Two-electron density-matrix bounds for InF, (8e, 7o)

The bond length is set to 2.00 Å. H is the Coulomb Hamiltonian of 8 electrons in the 7 natural orbitals of a ¹A₁ CASSCF/def2-SVP (core potential on In) solution, with 11 inner orbitals (6 a₁, 1 a₂, 2 b₁, 2 b₂) kept full. This finite model is defined by its integrals in double precision, and its lower bounds say nothing about the continuum.

Orbitals (C2v labels; main atomic weights; outer means beyond the valence shells):
1 (a₁): F 2sσ
2 (b₁), 3 (b₂): F 2pπ
4 (a₁): σ on F; F 2p 84%, In 5p 10%
5 (a₁): partly outer F pσ
6 (b₁), 7 (b₂): outer F pπ

The determinant Φ with occupations |2222000⟩ lies at −288.6176 hartree. E is H's lowest singlet eigenvalue, in millihartree (mEh) from there, and −E will be called the correlation energy. How closely does each positivity condition bound E, and what does it forbid?

Energy bounds are rounded outwards (lower ones down, upper ones up). The gaps and percentages that follow come from the printed numbers, and are rounded down where marked ≥.

⟨H⟩ is linear in the one- and two-electron density matrices (the moments), so its minimum under conditions that every state obeys is a lower bound, here certified in interval arithmetic. The minimizing moments are called the optimum. With annihilators a, occupations n = a†a and their total N, ⟨B†B⟩ ≥ 0 for any linear combination B of monomials aa (D), a†a† (Q) or a†a (G). For aaa (T1) or a†aa (T2), the three-electron terms cancel in ⟨B†B + BB†⟩ ≥ 0. The moments are spin-invariant, and obey the sum rules ⟨X(N − 8)⟩ = ⟨XS_z⟩ = 0 for X = 1 or a†a. So the 8 electrons form 10 singlet and 18 triplet pairs, and the 6 holes 6 and 9. The 209 distinct moments fill blocks of these sizes.
operators | A₁ | A₂ | B₁ | B₂
D, Q, spin 0 | 12 | 4 | 6 | 6
D, Q, spin 1 | 5 | 4 | 6 | 6
G, spin 0 | 17 | 8 | 12 | 12
G, spin 1 | 17 | 8 | 12 | 12
T1, spin 1/2 | 32 | 24 | 28 | 28
T1, spin 3/2 | 7 | 12 | 8 | 8
T2, spin 1/2 | 99 | 72 | 86 | 86
T2, spin 3/2 | 39 | 36 | 36 | 36

H couples Φ by V = 278 mEh to a function with occupations |2121110⟩ that lies Δ = 2749 above it, so those two alone reach about Δ/2 − √(V² + Δ²/4) = −28. Full CI (142 ¹A₁ functions) gives a state Ψ with the leading weights |2222000⟩ 0.970, |2121110⟩ 0.0060, |2211101⟩ 0.0060, |2112011⟩ 0.0055, |2220200⟩ 0.0044, |2022020⟩ 0.0032 and occupations 1.999, 1.981, 1.981, 1.978, 0.022, 0.019, 0.019. Ψ proves E ≤ −100.947 and is numerically exact, so a lower bound's gap to that is its own slack. Among cheaper upper bounds, CISD (30 functions) gives −97.1, CISDT (72 functions) gives −97.7 and CISDTQ (121 functions) gives −100.867.

In the ladder, Pauli caps each spin orbital at one electron. An eigenvalue is the least value of a condition's mean square over B with coefficients of norm 1, and the last column has those below −10⁻⁵ of the next two conditions, at each optimum.
conditions | E ≥ | gap | gap over −E | seconds | eigenvalues
D | −5937 | 5836.053 | 5781% | 0.07 | Q −1.9, G −5.5
D+Pauli | −2985 | 2884.053 | 2857% | 0.07 | Q −1.0, G −3.3
DQ | −606 | 505.053 | 500% | 0.1 | G −0.85, T1 −0.17
DG | −111.14 | 10.193 | 10% | 0.2 | Q −0.017, T1 −0.0098
DQG | −102.96 | 2.013 | 2.0% | 0.2 | T1 −0.00034, T2 −0.00051
DQG+T1 | −102.631 | 1.684 | 1.7% | 0.4 | T2 −0.00032
DQG+T2 | −101.168 | 0.221 | 0.22% | 1.4 | –
DQG+T1+T2 | −101.168 | 0.221 | 0.22% | 1.7 | –

D alone lets orbital 1 [F 2sσ] hold 3.81 electrons, and Pauli closes 51% of the D gap.

The D+Pauli optimum violates Q, for example on orbitals 1 [F 2sσ] and 4 [σ on F]. Take B₁ = a†₁↑a†₁↓ and B₂ = a†₄↑a†₄↓.
rounded mean of | Ψ | D+Pauli
B₁†B₁ = (1−n₁↑)(1−n₁↓) = 1 − n₁↑ − n₁↓ + n₁↑n₁↓ | 0.000 | 0.874
B₂†B₂ = (1−n₄↑)(1−n₄↓) = 1 − n₄↑ − n₄↓ + n₄↑n₄↓ | 0.005 | 0.871
B₁†B₂ = a₁↓a₁↑a†₄↑a†₄↓ = a†₄↑a†₄↓a₁↓a₁↑ | 0.001 | −1.871
For B = B₁ + B₂, the last column gives ⟨B†B⟩ = 0.874 + 0.871 − 2×1.871 = −1.997, against 0.007 in Ψ. In all, Q closes 82% of the D+Pauli gap. Imposing this 2×2 block alone gives E ≥ −2867, or 5.0% of the gain from Q. All of Q on these 2 orbitals gives E ≥ −2565, or 18% of that gain.

The DQ optimum violates G, for example on orbitals 2 [F 2pπ], 4 [σ on F], 5 [partly outer F pσ] and 6 [outer F pπ]. Take B₁ = a†₅↓a₄↓, B₂ = a†₆↑a₂↑ and B₃ = a†₄↑a₅↑.
rounded mean of | Ψ | DQ
B₁†B₁ = n₄↓(1−n₅↓) = n₄↓ − n₄↓n₅↓ | 0.989 | 0.930
B₂†B₂ = n₂↑(1−n₆↑) = n₂↑ − n₂↑n₆↑ | 0.990 | 0.929
B₃†B₃ = (1−n₄↑)n₅↑ = n₅↑ − n₄↑n₅↑ | 0.011 | 0.070
B₁†B₂ = a†₄↓a₅↓a†₆↑a₂↑ = −a†₄↓a†₆↑a₅↓a₂↑ | −0.007 | −0.001
B₁†B₃ = a†₄↓a₅↓a†₄↑a₅↑ = a†₄↑a†₄↓a₅↓a₅↑ | −0.067 | −0.256
B₂†B₃ = a†₂↑a₆↑a†₄↑a₅↑ = −a†₂↑a†₄↑a₆↑a₅↑ | 0.033 | 0.255
For B = B₁ − B₂ + 3B₃, the last column gives ⟨B†B⟩ = 0.930 + 0.929 + 9×0.070 + 2×0.001 − 6×0.256 − 6×0.255 = −0.575, against 1.492 in Ψ. In all, G closes 99.6% of the DQ gap. Imposing this 3×3 block alone gives E ≥ −572, or 6.8% of the gain from G. All of G on these 4 orbitals gives E ≥ −402, or 41% of that gain.

The DG optimum violates Q, for example on orbitals 1 [F 2sσ], 2 [F 2pπ] and 6 [outer F pπ]. Take B₁ = a†₆↑a†₆↓, B₂ = a†₂↑a†₂↓ and B₃ = a†₁↑a†₁↓.
rounded mean of | Ψ | DG
B₁†B₁ = (1−n₆↑)(1−n₆↓) = 1 − n₆↑ − n₆↓ + n₆↑n₆↓ | 0.9845 | 0.9844
B₂†B₂ = (1−n₂↑)(1−n₂↓) = 1 − n₂↑ − n₂↓ + n₂↑n₂↓ | 0.0036 | 0.0031
B₃†B₃ = (1−n₁↑)(1−n₁↓) = 1 − n₁↑ − n₁↓ + n₁↑n₁↓ | 0.0002 | 0.0013
B₁†B₂ = a₆↓a₆↑a†₂↑a†₂↓ = a†₂↑a†₂↓a₆↓a₆↑ | −0.0576 | −0.0666
B₁†B₃ = a₆↓a₆↑a†₁↑a†₁↓ = a†₁↑a†₁↓a₆↓a₆↑ | −0.0085 | −0.0388
B₂†B₃ = a₂↓a₂↑a†₁↑a†₁↓ = a†₁↑a†₁↓a₂↓a₂↑ | 0.0006 | −0.0015
For B = B₁ + 7B₂ + 6B₃, the last column gives ⟨B†B⟩ = 0.9844 + 49×0.0031 + 36×0.0013 − 14×0.0666 − 12×0.0388 − 84×0.0015 = −0.3409, against 0.3101 in Ψ. In all, Q closes 80% of the DG gap. Imposing this 3×3 block alone gives E ≥ −109.86, or 16% of the gain from Q. All of Q on these 3 orbitals gives E ≥ −109.69, or 18% of that gain.

The DQG optimum violates T1, for example on orbitals 1 [F 2sσ], 2 [F 2pπ] and 6 [outer F pπ]. Take B₁ = a₆↑a₁↓a₁↑ and B₂ = a₆↑a₂↓a₂↑ (braces are anticommutators).
rounded mean of | Ψ | DQG
{B₁†, B₁} = n₁↑n₁↓n₆↑ + (1−n₁↑)(1−n₁↓)(1−n₆↑) = 1 − n₁↑ − n₁↓ − n₆↑ + n₁↑n₁↓ + n₁↑n₆↑ + n₁↓n₆↑ | 0.00960 | 0.00983
{B₂†, B₂} = n₂↑n₂↓n₆↑ + (1−n₂↑)(1−n₂↓)(1−n₆↑) | 0.00029 | 0.00000
{B₁†, B₂} = [n₆↑ + (1−n₆↑)]a†₁↑a†₁↓a₂↓a₂↑ = a†₁↑a†₁↓a₂↓a₂↑ | 0.00063 | 0.00081
In the last column B₂ has a mean square of about zero, which by Cauchy–Schwarz leaves no room for such a cross term. For B = B₁ − 8B₂, ⟨B†B + BB†⟩ = 0.00983 + 64×0.00000 − 16×0.00081 = −0.00313, against 0.01808 in Ψ. In all, T1 closes 16% of the DQG gap. Imposing this 2×2 block alone gains next to nothing. All of T1 on these 3 orbitals gives E ≥ −102.944, or 4.9% of the gain from T1.

The DQG optimum violates T2, for example on orbitals 1 [F 2sσ] and 6 [outer F pπ]. For B = a†₁↓a₆↑a₁↑, {B†, B} = n₁↑(1−n₁↓)n₆↑ + (1−n₁↑)n₁↓(1−n₆↑) = n₁↓ − n₁↑n₁↓ + n₁↑n₆↑ − n₁↓n₆↑ has the mean 0.00003 in Ψ, but −0.00008 in that optimum. In all, T2 closes 89% of the DQG gap. Imposing this inequality alone gives E ≥ −102.914, or 2.6% of the gain from T2. All of T2 on these 2 orbitals gives E ≥ −102.914, or 2.6% of that gain.

T2 closes 87% of the DQG+T1 gap. Its eigenvalue −0.00032 at that optimum belongs to B = 0.76 a†₁↑a₃↑a₂↑ + 0.38 a†₁↓a₃↓a₂↑ + 0.38 a†₁↓a₃↑a₂↓ − 0.13 a†₂↓a₃↑a₁↓ + 0.13 a†₃↓a₂↑a₁↓ + …

The optima's moments, here and above, are uncertified. In this selection, n with no arrow counts both spins, and S is an orbital's spin.
rounded mean of | Ψ | DQG+T1+T2 | DQG+T1 | DQG | DQ
n₁ | 1.999 | 1.999 | 1.999 | 1.999 | 2.000
n₂, n₃ | 1.981 | 1.981 | 1.980 | 1.980 | 1.859
n₄ | 1.978 | 1.978 | 1.977 | 1.977 | 1.859
n₅ | 0.022 | 0.022 | 0.023 | 0.024 | 0.141
n₆, n₇ | 0.019 | 0.019 | 0.020 | 0.020 | 0.141
a†₅↑a†₅↓a₄↓a₄↑ | −0.067 | −0.067 | −0.069 | −0.069 | −0.256
a†₆↑a†₆↓a₂↓a₂↑ | −0.058 | −0.058 | −0.059 | −0.059 | −0.256
a†₅↑a†₅↓a₂↓a₂↑ | −0.009 | −0.009 | −0.009 | −0.007 | −0.002
S₄·S₅ | −0.008 | −0.008 | −0.009 | −0.009 | −0.001
S₂·S₆ | −0.008 | −0.008 | −0.009 | −0.009 | −0.001

So −101.168 ≤ E ≤ −100.947. CISD provably holds at least 97.1/102.96 ≥ 94.3% of the correlation energy by DQG, and 97.1/101.168 ≥ 95.9% by DQG+T1+T2.